TM gap above band 4 of a rectangular photonic crystal of round rods, with plane group p2mm

Light in the plane of an infinite crystal obeys −∇²E = (2πν)² εE, for the field perpendicular to the plane, where ν is 1 over the vacuum wavelength. The cell is spanned by perpendicular vectors of lengths 1 and 1.25. With centres in fractional coordinates, ε = 12 in discs of radius 0.12 centred at (1/2, 1/4) and (1/2, 3/4); ε = 12 in discs of radius 0.06 centred at (0, 0.3) and (0, 0.7); and ε = 1 elsewhere. Bound max ν₄(k) and min ν₅(k) over the Brillouin zone.

Bounds, including that on |k|, are rounded outwards (lower ones down, upper ones up). So are the percentages that bound gap/midgap, which come from the printed bounds on ν.

Wave vectors are listed in the reciprocal basis, so exp(2πi G·r) is periodic for integers G = (h, j), and |G|² = h² + 0.64j². The discs fill f = 2×π×0.12²/1.25 ≈ 0.07238 and 2×π×0.06²/1.25 ≈ 0.01810 of the cell. So ε has mean 1.995 and Fourier coefficients 11 × Σ f F S, where F = 2J₁(x)/x at x = 2π|G| × radius, and S is the mean of exp(−2πi G·r) over the centres. These are the first few, with each entry calculated from unrounded values:

G | G² | x | F | S | coefficient
(0, 1) | 0.64 | 0.60, 0.30 | 0.955, 0.989 | 0, −0.309 | −0.061
(1, 0) | 1 | 0.75, 0.38 | 0.931, 0.982 | −1, 1 | −0.545
(1, 1) | 1.64 | 0.97, 0.48 | 0.888, 0.971 | 0, −0.309 | −0.060
(0, 2) | 2.56 | 1.21, 0.60 | 0.829, 0.955 | −1, −0.809 | −0.814
(1, 2) | 3.56 | 1.42, 0.71 | 0.767, 0.938 | 1, −0.809 | 0.460
(2, 0) | 4 | 1.51, 0.75 | 0.741, 0.931 | 1, 1 | 0.776
(2, 1) | 4.64 | 1.62, 0.81 | 0.705, 0.920 | 0, −0.309 | −0.057

Write [g] for a function's matrix in the kept plane waves. Ritz's method, with [ε], gives upper bounds. By Cauchy–Schwarz, multiplication by a positive g is at least the operator that is [1/g]⁻¹ on those waves and 0 on the rest. Apply that to g = c − ε, with a constant c > 12. The omitted waves then decouple and see ε = c. So replacing [ε] by c − [1/g]⁻¹ gives lower bounds, so long as each omitted wave has |k + G|² ≥ cν².

Symmetry and time reversal leave 1/4 of the zone, a quadrilateral with corners Γ = (0, 0), Y = (0, 1/2), X = (1/2, 0) and S = (1/2, 1/2). There |k| ≤ 0.6404, so c = (least omitted |G| − 0.6404)²/0.88², rounded down, serves up to ν = 0.88. Where a coarse search puts the edges:

waves | next G² | c | ν₄ at Γ | ν₅ at Γ | time
15 | 4 | 2.38 | ≤ 0.729, no lower bound | ≤ 0.740, no lower bound | 2 ms
47 | 11.56 | 9.83 | ≤ 0.693, no lower bound | ≤ 0.719, no lower bound | 10 ms
133 | 35.24 | 36.2 | [0.653, 0.676] | [0.6960, 0.7052] | 24 ms
353 | 89.96 | 101 | [0.6677, 0.6711] | [0.7024, 0.7043] | 0.2 s

With 353 waves, the symmetry points and corners have:

k | vacuum ν² | ν₄ | ν₅
Γ | 0, 16/25 (×2), 1 (×2) | [0.667, 0.672] | [0.702, 0.705]
Y | 4/25 (×2), 29/25 (×4) | [0.607, 0.610] | [0.805, 0.809]
X | 1/4 (×2), 0.89 (×4) | [0.634, 0.638] | [0.757, 0.761]
S | 0.41 (×4), 1.69 (×4) | [0.523, 0.526] | [0.823, 0.826]

The quadratic form is convex in k. So on a triangle, the top Ritz value in the centre's four lowest states is greatest at a corner, and bounds ν₄ from above. Five triangles give ν₄ ≤ 0.6998:

corners | its ν there
Γ, Y, (1/4, 1/4) | 0.6998, 0.6253, 0.6314
Γ, (1/4, 0), (1/4, 1/4) | 0.6892, 0.6658, 0.6310
(1/4, 0), X, (1/4, 1/4) | 0.6618, 0.6519, 0.6346
(1/4, 1/4), Y, S | 0.6213, 0.6578, 0.5549
(1/4, 1/4), X, S | 0.6258, 0.6813, 0.5418

For ν₅, take the lower-bound form, replace it by its tangent in k at the centre, and add a large penalty, of rank four, on its own four lowest states there. The least eigenvalue is then at most ν₅², and concave in k, so it's least at a corner. Five triangles give ν₅ ≥ 0.6660:

corners | its ν there
Γ, (0, 1/4), (1/4, 1/4) | 0.6779, 0.7470, 0.7460
Γ, X, (1/4, 1/4) | 0.6660, 0.7324, 0.7459
(0, 1/4), Y, (1/4, 1/4) | 0.7475, 0.7971, 0.7484
(1/4, 1/4), Y, S | 0.7526, 0.7834, 0.7940
(1/4, 1/4), X, S | 0.7485, 0.7301, 0.8023

Now bisect the worst cell repeatedly, each half keeping its parent's bound if that is better.

triangles | max ν₄ ≤ | min ν₅ ≥ | gap/midgap ≥ | time
2 + 2 | 0.7299 | 0.6276 | not proved | 0.1 s
5 + 5 | 0.6998 | 0.6660 | not proved | 0.4 s
20 + 20 | 0.6715 | 0.7020 | 4.4% | 1.6 s
80 + 80 | 0.6711 | 0.7024 | 4.5% | 7.3 s

So 0.6711 < ν < 0.7024 has no TM mode. Conversely ν₄ ≥ 0.6677 at Γ and ν₅ ≤ 0.7043 there too, which encloses both edges and limits the ratio to 5.4%. Before rounding, the cutoff's uncertainty in those two levels makes up nearly all of the enclosures' combined width. Those two Ritz states hold 76% and 38% of their electric energy where ε = 12.

TE modes fill this gap: band 3 runs from below 0.59 at S to above 0.851 at Y.

With 147 waves and other sizes:

radius | max ν₄ | min ν₅
0.105, 0.045 | [0.711, 0.762] | [0.732, 0.777]
0.115, 0.055 | [0.670, 0.706] | [0.706, 0.719]
0.125, 0.065 | [0.621, 0.646] | [0.675, 0.691]
0.135, 0.075 | [0.579, 0.598] | [0.642, 0.660]